One electron on the bare nuclei of C₃H₅FO (SMILES C=C(F)OC)

The 10 nuclei of C₃H₅FO are fixed by this idealized Z-matrix, in bohr and degrees:
C1
C2 C1 2.5
F3 C2 2.55 C1 118
O4 C2 2.6 C1 121 F3 180
C5 O4 2.7 C2 111 C1 180
H6 C1 2.05 C2 120 F3 0
H7 C1 2.05 C2 121 F3 180
H8 C5 2.05 O4 108 C2 180
H9 C5 2.05 O4 111 C2 −60
H10 C5 2.05 O4 111 C2 60
One nonrelativistic electron in ℝ³ has H = −½Δ − Σ Zᵢ/rᵢ in atomic units. We enclose the deepest levels of this ion, C₃H₅FO³⁹⁺.

Bounds are rounded outwards (lower ones down, upper ones up). Percentages come from the printed numbers.

Near a nucleus Z, the other 9 attract by Φ + U₁ + U₂ + …, where the multipole Uₗ has the angular mean square (Mₗrˡ)²/(2l+1), so M₁ is the field. Its 1s level should be near e = −Z²/2 − Φ. Distances are shown rounded, but all sums use them unrounded.
C1: Φ = 6/2.5 + 9/4.33 + 8/4.44 + 6/6.73 + 2×1/2.05 + 1/8.27 + 2×1/7.28 ≈ 8.544, so e ≈ −26.544. The fields, 0.96 from C2, 0.48 from F3, 0.41 from O4, 0.24 from H6 and 5 more, combine to M₁ = 1.66; M₂ = 0.541 and M₃ = 0.228.
C2: Φ = 6/2.5 + 9/2.55 + 8/2.6 + 6/4.37 + 1/3.95 + 1/3.97 + 1/6.11 + 2×1/4.90 ≈ 11.457, so e ≈ −29.457. The fields, 1.4 from F3, 1.2 from O4, 0.96 from C1, 0.31 from C5 and 5 more, combine to M₁ = 0.575; M₂ = 0.752 and M₃ = 0.425.
F3: Φ = 6/4.33 + 6/2.55 + 8/4.48 + 6/4.89 + 1/4.75 + 1/6.22 + 1/6.93 + 2×1/4.76 ≈ 7.686, so e ≈ −48.186. The fields, 0.92 from C2, 0.40 from O4, 0.32 from C1, 0.25 from C5 and 5 more, combine to M₁ = 1.76; M₂ = 0.459 and M₃ = 0.150.
O4: Φ = 6/4.44 + 6/2.6 + 9/4.48 + 6/2.7 + 1/6.30 + 1/4.92 + 1/3.86 + 2×1/3.93 ≈ 9.019, so e ≈ −41.019. The fields, 0.89 from C2, 0.82 from C5, 0.45 from F3, 0.30 from C1 and 5 more, combine to M₁ = 1.56; M₂ = 0.492 and M₃ = 0.216.
C5: Φ = 6/6.73 + 6/4.37 + 9/4.89 + 8/2.7 + 1/8.31 + 1/7.55 + 3×1/2.05 ≈ 8.783, so e ≈ −26.783. The fields, 1.1 from O4, 0.38 from F3, 0.31 from C2, 0.24 from H8 and 5 more, combine to M₁ = 1.54; M₂ = 0.361 and M₃ = 0.242.

Cutting space into disjoint balls and their exterior, with Neumann conditions, lowers every level. For a nucleus alone in a ball of radius d, the slopes of hydrogen's regular s and p solutions at Zd give floors, in units of Z²: F (d = 1.1) has its first two levels above −0.501×81 and −0.142×81; O (d = 0.7) has its first two levels above −0.503×64 and −0.181×64; C (d = 0.8) has its first two levels above −0.509×36 and −0.193×36; H (d = 0.6) has no level under −2.557. In C2's ball the others attract by at most Σ Z/(distance − 0.8) ≈ 6/1.7 + 9/1.75 + 8/1.8 + 6/3.57 + 1/3.15 + 1/3.17 + 1/5.31 + 2×1/4.10, which rounds up to 16.2. The exterior's potential is harmonic, so it is lowest on some ball's surface. For each ball, here are that attraction, the floors under its first two levels, and the floor under the potential on its surface.
ball | others | first | second | surface
C1 | 11.4 | −29.8 | −18.4 | −18.9
C2 | 16.2 | −34.6 | −23.2 | −23.7
F3 | 11.2 | −51.8 | −22.8 | −19.4
O4 | 11.5 | −43.7 | −23.1 | −23.0
C5 | 11.8 | −30.2 | −18.8 | −19.3
H9 (the worst H) | 12.0 | −14.6 | – | −13.7
So at most 5 levels lie under ρ = −23.7, set by C2's surface, and the ground energy is at least −51.8, against −800 for the united atom.

With that count, Temple's lower bound lies about σ²/(−23.7 − e) under the energy of a trial function with variance σ². A plain 1s has σ² ≈ M₁²/Z² + 9M₂²/2Z⁴ + 45M₃²/Z⁶. The factor 1 + Σ Uₗ(1/(lZ²) + r/((l+1)Z)), over l ≤ L, cancels those multipoles and gains about 9M₁²/4Z⁴ + 15M₂²/2Z⁶ + 525M₃²/8Z⁸.
C1: σ² ≈ 1.66²/36 + 0.541²/288 + 0.228²/1037 ≈ 0.078, and with every remainder bounded it is at most 0.078, costing 0.078/2.84 = 0.027. Polarizing gains 0.0048 + 4.7×10⁻⁵ + 2.0×10⁻⁶, and leaves σ² ≤ 0.0019, 0.00032, 0.00024 for L = 1, 2, 3.
C2: σ² ≈ 0.575²/36 + 0.752²/288 + 0.425²/1037 ≈ 0.011, and with every remainder bounded it is at most 0.012, costing 0.012/5.76 = 0.0021. Polarizing gains 0.00057 + 9.1×10⁻⁵ + 7.1×10⁻⁶, and leaves σ² ≤ 0.0023, 0.00023, 2.4×10⁻⁵ for L = 1, 2, 3.
F3: σ² ≈ 1.76²/81 + 0.459²/1458 + 0.150²/11810 ≈ 0.038, and with every remainder bounded it is at most 0.039, costing 0.039/24.5 = 0.0016. Polarizing gains 0.0011 + 3.0×10⁻⁶ + 3.4×10⁻⁸, and leaves σ² ≤ 0.00020, 1.2×10⁻⁵, 8.7×10⁻⁶ for L = 1, 2, 3.
O4: σ² ≈ 1.56²/64 + 0.492²/910 + 0.216²/5825 ≈ 0.038, and with every remainder bounded it is at most 0.039, costing 0.039/17.3 = 0.0023. Polarizing gains 0.0013 + 6.9×10⁻⁶ + 1.8×10⁻⁷, and leaves σ² ≤ 0.00031, 2.4×10⁻⁵, 1.4×10⁻⁵ for L = 1, 2, 3.
C5: σ² ≈ 1.54²/36 + 0.361²/288 + 0.242²/1037 ≈ 0.066, and with every remainder bounded it is at most 0.067, costing 0.067/3.08 = 0.022. Polarizing gains 0.0041 + 2.1×10⁻⁵ + 2.3×10⁻⁶, and leaves σ² ≤ 0.0011, 0.00026, 0.00018 for L = 1, 2, 3.

Lehmann's method treats the 5 functions together: if (H−λ)(H−ρ) is negative on the span of m of them, m levels lie between λ and ρ. Terms between sites are bounded by Cauchy–Schwarz. This and Ritz's upper bounds take 0.5 s of interval arithmetic. The table has each level's enclosure without polarization, its widths before rounding as L grows, and the best enclosure.
level | near | L=0 | widths at L=1, 2, 3 | best | width/Φ
1 | F3 | [−48.1876, −48.1859] | 8×10⁻⁶, 4×10⁻⁷, 3×10⁻⁷ | [−48.1870162, −48.1870158] | 5×10⁻⁶%
2 | O4 | [−41.0214, −41.0190] | 2×10⁻⁵, 1×10⁻⁶, 7×10⁻⁷ | [−41.0204377, −41.0204369] | 9×10⁻⁶%
3 | C2 | [−29.4595, −29.4574] | 0.0004, 4×10⁻⁵, 5×10⁻⁶ | [−29.458148, −29.458142] | 5×10⁻⁵%
4 | C5 | [−26.806, −26.783] | 0.0003, 8×10⁻⁵, 5×10⁻⁵ | [−26.78764, −26.78758] | 0.0007%
5 | C1 | [−26.572, −26.543] | 0.0007, 0.0001, 8×10⁻⁵ | [−26.54871, −26.54862] | 0.001%

The C levels spread over at least 2.90, from C2 up to C1. To more digits C1's e is in [−26.5437663, −26.5437662], so level 5 lies between 0.00485 and 0.00495 below it. The balls' −51.8 was 7.5% too low.